From density inequalities to an energy bound: No⁶⁶⁺

No⁶⁶⁺ (krypton-like nobelium) has 36 electrons and a fixed nucleus, with H = Σᵢ(−½∇ᵢ² − 102/rᵢ) + W (continuum, nonrelativistic, atomic units), where W sums 1/rᵢⱼ over 630 pairs. A state with density ρ has kinetic energy T ≥ K∫ρ^(5/3) with K = 2.235 (Lieb–Thirring, with Frank, Hundertmark, Jex and Nam's constant), and ⟨W⟩ ≥ D(ρ) − C∫ρ^(4/3) with C = 1.68 (Lieb–Oxford), where D is the Hartree energy. Use them to bound No⁶⁶⁺'s lowest energy E.

Bounds are rounded outwards (lower ones down, upper ones up). Gaps and percentages come from the printed numbers.

The Hartree–Fock determinant [Ar] 3d¹⁰ 4s² 4p⁶ ¹S gives E ≤ −29029. It has T = 29030 against K∫ρ^(5/3) = 21476, and a repulsion 346 below its Hartree energy against the allowance C∫ρ^(4/3) = 749 (ρ spherically averaged). So Lieb–Thirring gives away 7554, or 26% of T, and Lieb–Oxford 403.

Without W, Lieb–Thirring gives E ≥ −1.471 × 102² × 36^(1/3) ≥ −50534, where the exact shells give −102²(2/2 + 8/8 + 18/18 + 8/32) ≥ −33813. To keep W, use D(ρ) ≥ ∫Vρ − D(σ), which drops D(ρ − σ) ≥ 0. Here σ is a sum of Gaussians of charges q and radii a, with the potential V = Σq erf(r/a)/r. Then E ≥ 36μ − D(σ) + ∫min[Kρ^(5/3) − Cρ^(4/3) − (102/r − V + μ)ρ], minimized over ρ at each point. With (q, a) = (0.37, 0.0028), (2.4, 0.013), (8.9, 0.042), (24.2, 0.11) and μ = −240, E ≥ −44559. That is still 10746 below the bare shells.

Instead, apply Lieb–Thirring only to a share ε of T, just to tame the concave term, and keep the rest exact. As f(ρ) = εKρ^(5/3) − Cρ^(4/3) ≥ −C²ρ/(4εK), that costs about εT + 36C²/(4εK) = 29030ε + 11.4/ε, which suggests ε ≈ 0.020. The full bound is best at ε = 0.02, which leaves 36 electrons in h = −0.49∇² − 102/r + V − C²/(0.08K), a shift of about 15.8. Then (q, a) = (1.2, 0.0084), (5.3, 0.033), (17.3, 0.095), (12.2, 0.22) gives D(σ) ≤ 4816.7 (the unrounded sum of self-energies near 68.4, 340, 1257, 270 and cross terms near 211, 246, 75.0, 1029, 328, 994) and, per electron, the lower bounds 1s² −4797.8, 2s² −979.6, 2p⁶ −955.1, 3s² −367.8, 3p⁶ −356.3, 3d¹⁰ −335.5, 4s² −192.8, 4p⁶ −187.5, so E ≥ −25024.4 − 4816.7 ≥ −29842.

A better line under f is a tangent to its convex envelope g, taken at the local value of σ: f(ρ) ≥ g(σ) + g′(σ)(ρ − σ). For ε = 0.026, g = f above ρ = (C/(2εK))³ = 3021, where the determinant has about 9.5 electrons. Now h = −0.487∇² − 102/r + V + g′(σ), with (q, a) = (0.16, 0.0044), (1.2, 0.01), (5.3, 0.034), (17.3, 0.095), (12.1, 0.22). The tables give its terms at a few radii (adding V's parts as rounded), and then its filled levels beside the unscreened ones.

r | σ | V | g′(σ)
0.01 | 107000 | 16 + 101 + 171 + 205 + 62 = 555 | 112
0.02 | 24700 | 8 + 60 + 158 + 202 + 62 = 490 | 16.9
0.05 | 5730 | 3 + 24 + 102 + 188 + 61 = 378 | −9.07
0.1 | 1370 | 2 + 12 + 53 + 149 + 58 = 274 | −12.1
0.2 | 132 | 0.8 + 6.0 + 26.5 + 86.2 + 48.5 = 168.0 | −12.1
0.5 | 1.17 | 0.3 + 2.4 + 10.6 + 34.6 + 24.2 = 72.1 | −12.1

subshell | electrons | −102²/(1.948n²) | determinant's orbital energy | level ≥
1s | 2 | −5341 | −4753 | −4709.7
2s | 2 | −1335 | −971 | −969.3
2p | 6 | −1335 | −947 | −947.7
3s | 2 | −593 | −358 | −363.2
3p | 6 | −593 | −347 | −352.6
3d | 10 | −593 | −326 | −333.1
4s | 2 | −334 | −180 | −189.1
4p | 6 | −334 | −174 | −184.1

With D(σ) ≤ 4860.5 (the unrounded sum of self-energies near 2.32, 57.4, 330, 1257, 265 and cross terms near 19.8, 27.9, 32.8, 9.93, 202, 245, 74.4, 1025, 325, 986) and ∫[σg′(σ) − g(σ)] ≤ 168.7, E ≥ −24700.0 − 4860.5 − 168.7 ≥ −29730. Other shares, with σ refitted, give:

ε | constant shift: E ≥ | tangent: E ≥ | gain
0.006 | −30754 | −30753 | 1
0.01 | −30113 | −30102 | 11
0.05 | −30423 | −29845 | 578
0.1 | −31987 | −30235 | 1752

Evaluating each step in the determinant splits the gap (uncertified):

step | constant, ε = 0.02 | tangent, ε = 0.026
Lieb–Oxford | 403.0 | 403.0
Lieb–Thirring on εT | 151.1 | 196.4
replacing f by a line | 248.4 | 92.5
D(ρ − σ) | 0.4 | 0.7
the rest (orbital relaxation, mesh and rounding) | 10.1 | 8.4

The pointwise, constant and tangent bounds miss the determinant by 53%, 2.8% and 2.4% of its energy. In the last, Lieb–Oxford causes 57% of the gap. The bound −29730 closes 85% of the bare shells' gap. Onsager's smearing, which needs no share of T, gives the best bound, E ≥ −29356. The pointwise, constant and tangent bounds took 0.5, 0.7 and 5 seconds, but the constant one started from the σ of Onsager's bound, which took 3.